Bounds on an excitation energy: 4 electrons in 5 orbitals of [H₃C···H···CH₂CH=CH₂]⁺ with H1 1.20 Å from C2 and 1.49 Å from C6

The reacting complex [H₃C···H···CH₂CH=CH₂]⁺, with H1 1.20 Å from C2 and 1.49 Å from C6, in a straight line. Bond lengths in Å: C2–H3 1.08. We keep 4 electrons in 5 localized RHF/6-31G orbitals, and freeze the other 28. Filled in the mean field: 1 = σ(C2–H3), 2 = σ(C2–H1–C6). Empty: 3 = p(C6), 4 = σ*(H1–C2), 5 = σ*(C2–H3).
H = Σ h_pq E_pq + ½ Σ (pq|rs) (E_pq E_rs − δ_qr E_ps), where E_pq = a†_p↑ a_q↑ + a†_p↓ a_q↓. It is defined by these rounded integrals, in millihartree, with h_pq = h_qp and (pq|rs) = (qp|rs) = (rs|pq). Any others are small, and are set to zero.
h11 = −2272, h22 = −2160, h33 = −1112, h44 = −1504, h55 = −1364, h12 = −125, h13 = 14, h14 = 64, h15 = −135, h23 = −208, h24 = 100, h25 = −42, h34 = 207, h35 = −11, h45 = 38
(11|11) = 691, (11|22) = 361, (11|33) = 209, (11|44) = 448, (11|55) = 635, (22|22) = 591, (22|33) = 394, (22|44) = 575, (22|55) = 351, (33|33) = 574, (33|44) = 335, (33|55) = 203, (44|44) = 636, (44|55) = 437, (55|55) = 637
(12|12) = 14, (13|13) = 3, (14|14) = 27, (15|15) = 157, (23|23) = 78, (24|24) = 143, (25|25) = 13, (34|34) = 23, (35|35) = 2, (45|45) = 23
(11|12) = 16, (11|13) = −21, (11|14) = −11, (11|23) = 62, (11|24) = −89, (11|25) = 25, (11|34) = −20, (11|35) = 2, (11|45) = −8, (22|12) = 21, (22|13) = 8, (22|14) = −30, (22|15) = 73, (22|23) = 87, (22|24) = 60, (22|25) = 3, (22|34) = 43, (22|35) = −2, (22|45) = −11, (33|13) = 19, (33|14) = −13, (33|15) = 25, (33|23) = −73, (33|24) = 71, (33|25) = −2, (33|34) = 39, (33|45) = −6, (44|12) = 20, (44|14) = −23, (44|15) = 107, (44|23) = 105, (44|24) = −4, (44|25) = 2, (44|34) = 23, (44|35) = −5, (55|12) = 10, (55|13) = −20, (55|14) = −5, (55|15) = −28, (55|23) = 60, (55|24) = −88, (55|25) = 20, (55|34) = −19, (55|35) = 2, (55|45) = −2
(12|13) = 4, (12|14) = −17, (12|15) = 11, (12|23) = 9, (12|24) = −7, (12|25) = 11, (12|35) = 3, (12|45) = −14, (13|14) = −6, (13|15) = 2, (13|23) = −5, (13|24) = 7, (13|25) = 2, (13|34) = 3, (13|45) = −4, (14|15) = −8, (14|23) = −6, (14|25) = −13, (14|34) = −3, (14|35) = −4, (14|45) = 21, (15|23) = 20, (15|24) = −35, (15|25) = −6, (15|34) = −7, (15|35) = −8, (15|45) = 5, (23|25) = 2, (23|34) = 8, (23|45) = −2, (24|25) = −5, (24|34) = 49, (24|45) = −6, (25|35) = 4, (25|45) = −15, (34|45) = −4, (35|45) = −4

How far is the second singlet level above the first, and what is that state made of? Answer with proved bounds. The answer is for this Hamiltonian, not the real molecule. The exact low levels and their states were computed first, by diagonalization. No proof relies on them, but they were used to pose the problem, and help to choose where to start, which bounds to try or keep and when to stop. A ket such as |2ud00⟩ is the normalized, spin-adapted configuration with those occupations n1, n2, …, where u and d are single electrons that raise and lower the running spin by ½ (Condon–Shortley phases, creators in orbital order). Numbers are shown rounded, so 0.00 need not be exactly zero, and bounds are rounded outwards. Any number whose inputs aren't all shown comes from unrounded values, and a list of the lowest or largest may stop within a tie.

Setting up
E₁ ≤ E₂ ≤ … are the levels of H on the 50 singlet configurations of 4 electrons.
Measure energies from ⟨22000|H|22000⟩ = 2h11 + 2h22 + (11|11) + (22|22) + 4(11|22) − 2(12|12) = −2·2272 − 2·2160 + 691 + 591 + 4·361 − 2·14 = −6166. The mean field of |22000⟩, F_pq = h_pq + Σ_r n_r [(pq|rr) − ½(pr|rq)], has F11 = −873, F22 = −861, F33 = 13, F44 = 372, F55 = 438, F12 = −88, F34 = 259, F35 = −15 and F45 = 13, with the rest at most 1 in size.
The lowest diagonal energies:
  |22000⟩ at 0
  ⟨2ud00|H|2ud00⟩ = F33 − F22 − (22|33) + 2(23|23) = 13 + 861 − 394 + 2·78 = 636 (σ(C2–H1–C6) → p(C6))
  ⟨u2d00|H|u2d00⟩ = F33 − F11 − (11|33) + 2(13|13) = 13 + 873 − 209 + 2·3 = 683 (σ(C2–H3) → p(C6))
  |u20d0⟩ at 851, |2u0d0⟩ at 944

A lower bound on E₄
A short sum of squares and the bootstrap with a penalty were tried first, without success. Bounds on E₃, E₄, E₅ and E₆ were sought with six model spaces from a greedy search, and the one below was picked for a wide gap, favouring fewer states to follow. Gershgorin's theorem, with positive weights w, comes from a square (w_g c_f ± w_f c_g)² in the amplitudes of each two coupled configurations. Outside a chosen model space, it puts H above the diagonal matrix G_f = H_ff − R_f/w_f, with R_f = Σ |H_fg| w_g over the others outside. If the model space has m configurations, then by min-max level m + 1 is at least the lowest row G_f.
Take |22000⟩, |u2d00⟩ and |2ud00⟩ as the model space. Equal weights give:
  |u20d0⟩: 851 − (128 to |020ud⟩ + 101 to |ud020⟩ + 78 to |u02d0⟩ + 390 to 29 others) = 154
  |2u0d0⟩: 944 − (157 to |0u0d2⟩ + 92 to |20020⟩ + 68 to |u20d0⟩ + 474 to 30 others) = 153
  |20ud0⟩: 1339 − (300 to |20200⟩ + 277 to |20020⟩ + 157 to |00ud2⟩ + 527 to 30 others) = 78
  |udud0⟩: 1351.5 − (384.7 to |ud200⟩ + 362 to |ud020⟩ + 147.1 to |u02d0⟩ + 748 to 36 others) = −290.3
The other 43 rows are at least 120. So E₄ ≥ −291. No weights can lift every row above a configuration's second-order energy, the lowest root of t = H_ff − Σ H_fg²/(H_gg − t), since each neighbour g needs w_g ≥ |H_fg| w_f/(H_gg − t). The lowest root, for |u20d0⟩, is t = 851 − 68²/(944 − t) − 128²/(1725 − t) − 101²/(1613 − t) − … = 779. The true limit for weights is 573 (computed), the lowest level outside the model space if every coupling is made negative. To reach a target t, start at w = 1 and keep raising each weight to the first whole number above R_f/(H_ff − t).
Take the target t = 560, which bisection finds to be the highest multiple of 10 that weights of up to 99 reach. 14 rows fall short, the worst needing 697/291 = 2.4 for |u20d0⟩, 791/384 = 2.1 for |2u0d0⟩ and 1642/791.5 = 2.1 for |udud0⟩. The weights settle at 69 for |u20d0⟩; 63 for |udud0⟩; 49 for |2u0d0⟩; 42 for |20ud0⟩; 39 for |ud020⟩; 37 for |ud200⟩; 30 for |udu0d⟩; 4 to 29 for 40 more. For example:
  |u20d0⟩: 851 − (101·39 to |ud020⟩ + 62·63 to |udud0⟩ + 12162 to 30 others)/69 = 561
  |udud0⟩: 1351.5 − (385·37 to |ud200⟩ + 362·39 to |ud020⟩ + 21460 to 37 others)/63 = 561
So E₄ ≥ 560.

Trial states for E₁ and E₂
The eigenvalues θ₁ ≤ θ₂ ≤ … of H in a trial space of selected configurations (Ritz values) bound the levels from above. Their unit vectors φ_k, with the largest coefficient positive, have residuals r_k = (H − θ_k)φ_k outside that space. Select |22000⟩, |u2d00⟩ and |2ud00⟩, and follow three states. Their matrix's lower triangle:
  |22000⟩: 0
  |u2d00⟩: 0, 683
  |2ud00⟩: −1.4, 78, 636
Then θ = (0.0, 578.04, 741.0) and |r|² = (58200, 146000, 160000). Here φ₁ = 1.00|22000⟩ + …; φ₂ = 0.80|2ud00⟩ − 0.60|u2d00⟩ + …; φ₃ = 0.80|u2d00⟩ + 0.60|2ud00⟩ + …. Lehmann's bound is Temple's for m states at once. If level m + 1 is at least β > θ_m, then levels 1 to m are at least the eigenvalues, in order, of the matrix L_kl = θ_k δ_kl − r_k·r_l/√((β − θ_k)(β − θ_l)). With β = 560, which isn't above θ₃, there's no bound yet.
Large residuals:
  |2u0d0⟩: H_ff = 944, r₁ = −0.93, r₂ = 0.803·216 − 0.60·14 + 0.0020·1.4 = 165, r₃ = 140
  |20200⟩: H_ff = 1493, r₁ = 77, r₂ = −0.80·228 + 0.60·13 − 0.0020·78 = −175, r₃ = −146
  |u20d0⟩: H_ff = 851, r₁ = −0.10, r₂ = −169, r₃ = 0.803·267 − 0.60·12 = 207
  |uudd0⟩: H_ff = 1528.5, r₁ = −22, r₂ = 105, r₃ = −0.803·164 + 0.60·8.6 + 0.0011·23 = −127
  |udud0⟩: H_ff = 1351.5, r₁ = −1.0, r₂ = 62, r₃ = −0.803·130 − 0.60·19 + 0.0011 = −116
  |u0d20⟩: H_ff = 2138, r₁ = −0.04, r₂ = −85, r₃ = 0.803·143 = 115
  |02002⟩: H_ff = 1724, r₁ = 1.00·157 + 0.00026·11 = 157, r₂ = 6.4, r₃ = −9.3
  |0ud02⟩: H_ff = 2368, r₁ = 0.35, r₂ = 0.80·157 − 0.60·6 = 122, r₃ = 98
Add all but |udud0⟩ and |02002⟩, the best six of these for the windows on E₁ and E₂. Then θ = (−4.6, 395.5, 540.0) and |r|² = (50900, 36800, 30800). With β = 560, L11 = −4.6 − 50860/564.6 = −94.7, L22 = 395.502 − 36844/164.5 = 171.5, L33 = 540.0 − 30800/20.0 = −1000, L12 = −10300/√(564.6·164.5) = −34, L13 = −9620/√(564.6·20.0) = −91 and L23 = −553/√(164.5·20.0) = −9.6. Its eigenvalues give E₁ ≥ −1010, E₂ ≥ −90 and E₃ ≥ 175. Choosing by |r₃| gives θ = (−4.6, 398.3, 541.7), |r|² = (50900, 46300, 41600), E₁ ≥ −1750, E₂ ≥ −92. From here, aim for a window of at most 1 on E₂ − E₁.
Large residuals:
  |20ud0⟩: H_ff = 1339, r₁ = −16, r₂ = 20, r₃ = 49
  |20020⟩: H_ff = 1679, r₁ = 139, r₂ = 80, r₃ = 74
  |ud200⟩: H_ff = 1584, r₁ = 16, r₂ = −108, r₃ = 59
  |udud0⟩: H_ff = 1351.5, r₁ = −0.90, r₂ = 33, r₃ = −60
  |u02d0⟩: H_ff = 2277, r₁ = −3.9, r₂ = 23, r₃ = −40
  |020ud⟩: H_ff = 1725, r₁ = −11, r₂ = 59, r₃ = −51
  |02002⟩: H_ff = 1724, r₁ = 157, r₂ = 14, r₃ = −5.6
  |0u0d2⟩: H_ff = 2669, r₁ = 1.5, r₂ = −53, r₃ = −61
  |00202⟩: H_ff = 3233, r₁ = −9.0, r₂ = 30, r₃ = 39
This step's goal is to bring the window on E₁ below 0.46. Steps of up to six configurations were tried, but the best of each size falls short of that. Add all but |20ud0⟩, |u02d0⟩ and |00202⟩, the best six of these for the windows on E₁ and E₂. Then θ = (−30.4, 370.8, 518.6) and |r|² = (7750, 14700, 14300). With β = 560, L11 = −30.4 − 7750/590 = −43.5, L22 = 370.8 − 14700/189 = 293, L33 = 518.6 − 14270/41.4 = 174, L12 = −852/√(590·189) = −2.55, L13 = 376/√(590·41.4) = 2.4 and L23 = −1770/√(189·41.4) = −20. Its eigenvalues give E₁ ≥ −43.6, E₂ ≥ 170 and E₃ ≥ 296. Choosing by |r₃| gives θ = (−17.7, 370.6, 518.4), |r|² = (30400, 14600, 14000), E₁ ≥ −70.5, E₂ ≥ 177.8.
The largest |r| are 59 on |ud020⟩, 50 on |02200⟩ and 46 on |ud0ud⟩. Totals above each cut:
  above 30: eight configurations, gain 2.9, 7.9, 9.2, share 56%, 62%, 67%
  above 20: 18 configurations, gain 4.2, 10, 11, share 92%, 88%, 92%
  above 10: 28 configurations, gain 4.5, 11, 12, share 98%, 99%, 99%
Here the gains are second-order estimates, and the shares are parts of |r|², for each state in turn. This step's goal is to bring the window on E₂ below 0.46. Of the cuts on |r| that were tried (50, 30, 20 and 10), take the highest that meets the goal. Add all above 10, and then any whose new residuals are above it, which takes the trial space from 15 to 48 configurations. Then θ = (−35.2316, 356.3718, 504.9036) and |r|² = (0.369, 46.0, 52.8). With β = 560, L11 = −35.23164 − 0.369/595 = −35.23226, L22 = 356.3718 − 46.0/204 = 356.146, L33 = 504.9036 − 52.84/55.1 = 503.94, L12 = 3.62/√(595·204) = 0.010, L13 = 3.65/√(595·55.1) = 0.020 and L23 = −49.0/√(204·55.1) = −0.46. Its eigenvalues give E₁ ≥ −35.2323, E₂ ≥ 356.144 and E₃ ≥ 503.94.

Result
E₂ lies in [356.144, 356.3718] and E₁ lies in [−35.2323, −35.2316]. So the excitation energy, E₂ − E₁, is between 356.144 + 35.2316 = 391.3756 and 356.3718 + 35.2323 = 391.6041, or in [10.6498, 10.6561] eV. Diagonalization gives E₂ − E₁ = 391.584 (computed).

The state of E₂
Here φ₁ = 0.99|22000⟩ − 0.09|02002⟩ − 0.09|20020⟩ − 0.06|20200⟩ + …; φ₂ = 0.62|u2d00⟩ − 0.55|2ud00⟩ − 0.40|u20d0⟩ + 0.26|2u0d0⟩ + …; φ₃ = 0.67|2ud00⟩ + 0.50|u2d00⟩ − 0.34|2u0d0⟩ − 0.31|u20d0⟩ + …. As E₁ ≤ −35.2316 and E₃ ≥ 503, every other level is at least 146 from θ₂. The part of φ₂ on those levels is then at most |r| over that distance, so φ₂ is within arcsin(6.78/146.6) = 0.047 radians of the true state. Angles obey the triangle inequality, so in the true state these configurations have the weights:
  |u2d00⟩: cos²(arccos 0.625 ± 0.047), in [0.34, 0.44]
  |2ud00⟩: cos²(arccos 0.548 ± 0.047), in [0.25, 0.35]
  |u20d0⟩: cos²(arccos 0.404 ± 0.047), in [0.13, 0.20]

A second case: 4 electrons in 5 orbitals of [H₃C···H···CH₂CH=CH₂]⁺ with H1 1.48 Å from C2 and 1.21 Å from C6

The reacting complex [H₃C···H···CH₂CH=CH₂]⁺, with H1 1.48 Å from C2 and 1.21 Å from C6, in a straight line. Bond lengths in Å: C2–H3 1.08. We keep 4 electrons in 5 localized RHF/6-31G orbitals, and freeze the other 28. Filled in the mean field: 1 = σ(C2–H3), 2 = σ(C2–H1–C6). Empty: 3 = σ*(H1–C6), 4 = σ*(H1–C2), 5 = σ*(C2–H3).
Now H has these integrals:
h11 = −2239, h22 = −2040, h33 = −1068, h44 = −1682, h55 = −1314, h12 = −67, h13 = 10, h14 = 53, h15 = −103, h23 = −154, h24 = 81, h25 = −26, h34 = 140, h35 = −7, h45 = 69
(11|11) = 701, (11|22) = 302, (11|33) = 226, (11|44) = 471, (11|55) = 639, (22|22) = 574, (22|33) = 537, (22|44) = 443, (22|55) = 288, (33|33) = 626, (33|44) = 349, (33|55) = 216, (44|44) = 580, (44|55) = 446, (55|55) = 640
(12|12) = 9, (13|13) = 2, (14|14) = 36, (15|15) = 157, (23|23) = 126, (24|24) = 105, (25|25) = 7, (34|34) = 28, (45|45) = 26
(11|13) = −20, (11|14) = −3, (11|15) = 7, (11|23) = 46, (11|24) = −92, (11|25) = 22, (11|34) = 20, (11|45) = −2, (22|12) = 15, (22|13) = 9, (22|14) = −27, (22|15) = 50, (22|23) = 64, (22|24) = 86, (22|25) = −7, (22|34) = 54, (22|35) = −6, (22|45) = −17, (33|12) = 7, (33|13) = 13, (33|14) = −20, (33|15) = 29, (33|23) = −30, (33|24) = 115, (33|25) = −9, (33|34) = 22, (33|35) = −3, (33|45) = −14, (44|12) = 14, (44|13) = −4, (44|14) = −14, (44|15) = 112, (44|23) = 77, (44|24) = −67, (44|25) = 2, (44|34) = 43, (44|35) = −6, (55|12) = −2, (55|13) = −18, (55|15) = −32, (55|23) = 42, (55|24) = −86, (55|25) = 21, (55|34) = 19, (55|45) = 2
(12|14) = −16, (12|15) = 12, (12|23) = 9, (12|24) = −3, (12|25) = 5, (12|34) = 3, (12|45) = −12, (13|23) = −2, (13|24) = 6, (14|15) = −8, (14|23) = −6, (14|25) = −10, (14|34) = −3, (14|45) = 27, (15|23) = 12, (15|24) = −32, (15|25) = −7, (15|34) = 7, (15|35) = −8, (23|24) = 3, (23|34) = 51, (23|35) = −4, (23|45) = −4, (24|25) = −8, (24|34) = 18, (24|45) = −5, (25|45) = −10, (34|35) = −2, (34|45) = −3

How far is the second singlet level above the first, and what is that state made of? Answer with proved bounds. Again the exact levels and states were used to pose the problem, and help to choose where to start, which bounds to try or keep and when to stop.

Setting up
E₁ ≤ E₂ ≤ … are the levels of H on the 50 singlet configurations of 4 electrons.
Measure energies from ⟨22000|H|22000⟩ = 2h11 + 2h22 + (11|11) + (22|22) + 4(11|22) − 2(12|12) = −2·2239 − 2·2040 + 701 + 574 + 4·302 − 2·9 = −6093. The mean field of |22000⟩ has F11 = −943, F22 = −871, F33 = 330, F44 = 5, F55 = 376, F12 = −52, F34 = 285, F35 = −19 and F45 = 47, with the rest at most 2 in size.
The lowest diagonal energies:
  |22000⟩ at 0
  ⟨u20d0|H|u20d0⟩ = F44 − F11 − (11|44) + 2(14|14) = 5 + 943 − 471 + 2·36 = 549 (σ(C2–H3) → σ*(H1–C2))
  ⟨2u0d0|H|2u0d0⟩ = F44 − F22 − (22|44) + 2(24|24) = 5 + 871 − 443 + 2·105 = 643 (σ(C2–H1–C6) → σ*(H1–C2))
  |2ud00⟩ at 916

A lower bound on E₄
Bounds on E₃, E₄, E₅ and E₆ were sought with six model spaces from a greedy search, and the one below was picked for a wide gap, favouring fewer states to follow.
Take |22000⟩, |u20d0⟩ and |2u0d0⟩ as the model space. Equal weights give:
  |2ud00⟩: 916 − (157 to |0ud02⟩ + 130 to |20200⟩ + 79 to |20ud0⟩ + 372 to 23 others) = 178
  |2u00d⟩: 973 − (183 to |200ud⟩ + 88 to |ud002⟩ + 40 to |u200d⟩ + 334 to 21 others) = 328
  |ud020⟩: 1028 − (361 to |udud0⟩ + 149 to |0u02d⟩ + 82 to |ud0ud⟩ + 411 to 24 others) = 25
  |udud0⟩: 1294.5 − (361.3 to |ud020⟩ + 331.63 to |ud200⟩ + 193.04 to |u2d00⟩ + 646.8 to 28 others) = −238.3
The other 43 rows are at least 49. So E₄ ≥ −239. The lowest root, for |udud0⟩, is t = 1294.5 − 361²/(1028 − t) − 193²/(1051 − t) − 332²/(2013 − t) − … = 692. The true limit for weights is 525 (computed).
Take the target t = 510, which bisection finds to be the highest multiple of 10 that weights of up to 200 reach. 12 rows fall short, the worst needing 738/406 = 1.8 for |2ud00⟩, 1003/518 = 1.9 for |ud020⟩ and 1533/784.5 = 2.0 for |udud0⟩. The weights settle at 62 for |ud020⟩; 59 for |udud0⟩; 43 for |u2d00⟩; 30 for |20ud0⟩; 29 for |2ud00⟩; 26 for |ud0ud⟩; 24 for |20020⟩; 3 to 20 for 40 more. For example:
  |ud020⟩: 1028 − (361·59 to |udud0⟩ + 149·15 to |0u02d⟩ + 8516 to 25 others)/62 = 511
  |udud0⟩: 1294.5 − (361·62 to |ud020⟩ + 193·43 to |u2d00⟩ + 15492 to 29 others)/59 = 512
So E₄ ≥ 510.

Trial states for E₁ and E₂
Select |22000⟩, |u20d0⟩ and |2u0d0⟩, and follow three states. Their matrix's lower triangle:
  |22000⟩: 0
  |u20d0⟩: −1.4, 549
  |2u0d0⟩: −1.4, 38, 643
Then θ = (0.0, 535.6, 656.4) and |r|² = (57400, 121000, 142000). Here φ₁ = 1.00|22000⟩ + …; φ₂ = 0.94|u20d0⟩ − 0.33|2u0d0⟩ + …; φ₃ = 0.94|2u0d0⟩ + 0.33|u20d0⟩ + …. With β = 510, which isn't above θ₃, there's no bound yet.
Large residuals:
  |2ud00⟩: H_ff = 916, r₁ = 3.3, r₂ = −93, r₃ = 0.94·237 − 0.33·15 − 0.0027·2.8 = 218
  |20200⟩: H_ff = 1706, r₁ = 1.00·126 + 0.0021·72 = 126, r₂ = −24, r₃ = 68
  |20020⟩: H_ff = 1344, r₁ = 105, r₂ = 76, r₃ = −0.94·218 + 0.33·4.2 − 0.0027·105 = −204
  |u2d00⟩: H_ff = 1051, r₁ = −0.75, r₂ = 0.943·265 − 0.33·9 + 0.0016·1.4 = 247, r₃ = 97
  |u02d0⟩: H_ff = 2289, r₁ = 0.31, r₂ = 0.94·126 − 0.33·2 = 118, r₃ = 44
  |020ud⟩: H_ff = 1413, r₁ = −11, r₂ = 0.943·131 + 0.33·12 + 0.0016·11 = 127.5, r₃ = 32
  |02002⟩: H_ff = 1737, r₁ = 1.00·157 = 157, r₂ = −0.25, r₃ = −0.43
  |0u0d2⟩: H_ff = 2366, r₁ = 0.34, r₂ = −46, r₃ = 0.94·157 + 0.33·7 = 150
Add all but |020ud⟩ and |02002⟩, the best six of these for the windows on E₁ and E₂. Then θ = (−17.2, 392.2, 472.3) and |r|² = (32200, 34700, 25000). With β = 510, L11 = −17.2 − 32200/527 = −78, L22 = 392.2 − 34700/118 = 98, L33 = 472.326 − 25040/37.674 = −192.3, L12 = −222/√(527·118) = −0.89, L13 = 4230/√(527·37.674) = 30 and L23 = −5550/√(118·37.674) = −83. Its eigenvalues give E₁ ≥ −221, E₂ ≥ −73 and E₃ ≥ 120. From here, aim for a window of at most 20 on E₂ − E₁.
Large residuals:
  |2u00d⟩: H_ff = 973, r₁ = −1.0, r₂ = −36, r₃ = 29
  |ud200⟩: H_ff = 2013, r₁ = 7.8, r₂ = −66, r₃ = −54
  |uudd0⟩: H_ff = 1489.5, r₁ = −19, r₂ = 66, r₃ = 58
  |udud0⟩: H_ff = 1294.5, r₁ = −1.2, r₂ = 17, r₃ = 39
  |ud020⟩: H_ff = 1028, r₁ = 4.3, r₂ = −3.1, r₃ = −37
  |020ud⟩: H_ff = 1413, r₁ = −11, r₂ = 95, r₃ = 70
  |02002⟩: H_ff = 1737, r₁ = 156, r₂ = 1.4, r₃ = 4.4
  |0ud02⟩: H_ff = 2661, r₁ = −0.96, r₂ = 58, r₃ = −67
  |00022⟩: H_ff = 3053, r₁ = −12, r₂ = −31, r₃ = 38
This step's goal is to bring the window on E₂ below 9.2. Steps of up to six configurations were tried, but the best of each size falls short of that. The step taken has one more, so as not to split a near-tie in the estimates. Add all but |udud0⟩ and |ud020⟩, the best seven of these for the windows on E₁ and E₂. Then θ = (−31.6, 372.0, 458.8) and |r|² = (7040, 15200, 9590). With β = 510, L11 = −31.6 − 7040/542 = −44.6, L22 = 372.01 − 15200/138 = 262, L33 = 458.8 − 9590/51.2 = 271.5, L12 = −2380/√(542·138) = −8.7, L13 = 2630/√(542·51.2) = 16 and L23 = 1300/√(138·51.2) = 15.5. Its eigenvalues give E₁ ≥ −45.7, E₂ ≥ 251 and E₃ ≥ 283. Choosing by |r₃| gives θ = (−17.7, 370.4, 449.0), |r|² = (31800, 14600, 8610), E₁ ≥ −78.6, E₂ ≥ 252.6.
The largest |r| are 62 on |u200d⟩, 51 on |udud0⟩ and 51 on |ud0ud⟩. Totals above each cut:
  above 30: seven configurations, gain 3.4, 13, 7.0, share 64%, 69%, 55%
  above 20: 14 configurations, gain 4.2, 15, 8.6, share 88%, 88%, 81%
  above 10: 25 configurations, gain 4.7, 16, 9.7, share 99.3%, 99.3%, 98%
  above 3: 32 configurations, gain 4.7, 16, 9.8, share 99.98%, 99.98%, 99.91%
This step's goal is to bring the window on E₂ below 9.2. Of the cuts on |r| that were tried (50, 30, 20 and 10), take the highest that meets the goal. Add all above 20, and then any whose new residuals are above it, which takes the trial space from 16 to 35 configurations. Then θ = (−36.22, 353.01, 440.24) and |r|² = (772, 1220, 1070). With β = 510, L11 = −36.221 − 772/546 = −37.635, L22 = 353.01 − 1225/157 = 345.21, L33 = 440.24 − 1073/69.76 = 424.86, L12 = −157/√(546·157) = −0.54, L13 = 304/√(546·69.76) = 1.6 and L23 = 425/√(157·69.76) = 4.1. Its eigenvalues give E₁ ≥ −37.65, E₂ ≥ 345.0 and E₃ ≥ 425.0.

Result
E₂ lies in [345, 353.01] and E₁ lies in [−37.65, −36.22]. So the excitation energy, E₂ − E₁, is between 345 + 36.22 = 381.22 and 353.01 + 37.65 = 390.66, or in [10.37, 10.64] eV. Diagonalization gives E₂ − E₁ = 389.0 (computed).

The state of E₂
Here φ₁ = 0.99|22000⟩ − 0.09|02002⟩ − 0.08|20020⟩ − 0.08|20200⟩ + …; φ₂ = 0.73|u20d0⟩ − 0.46|2u0d0⟩ − 0.34|u2d00⟩ + 0.26|2ud00⟩ + …; φ₃ = 0.70|2u0d0⟩ + 0.45|u20d0⟩ − 0.35|2ud00⟩ − 0.25|u2d00⟩ + …. As E₁ ≤ −36.22 and E₃ ≥ 425, every other level is at least 71.9 from θ₂. The part of φ₂ on those levels is then at most |r| over that distance, so φ₂ is within arcsin(35.0/71.99) = 0.51 radians of the true state. Angles obey the triangle inequality, so in the true state these configurations have the weights:
  |u20d0⟩: cos²(arccos 0.727 ± 0.51), in [0.08, 0.95]
  |2u0d0⟩: cos²(arccos 0.460 ± 0.51), in [0.00, 0.70]
  |u2d00⟩: cos²(arccos 0.3387 ± 0.51), in [0.00, 0.57]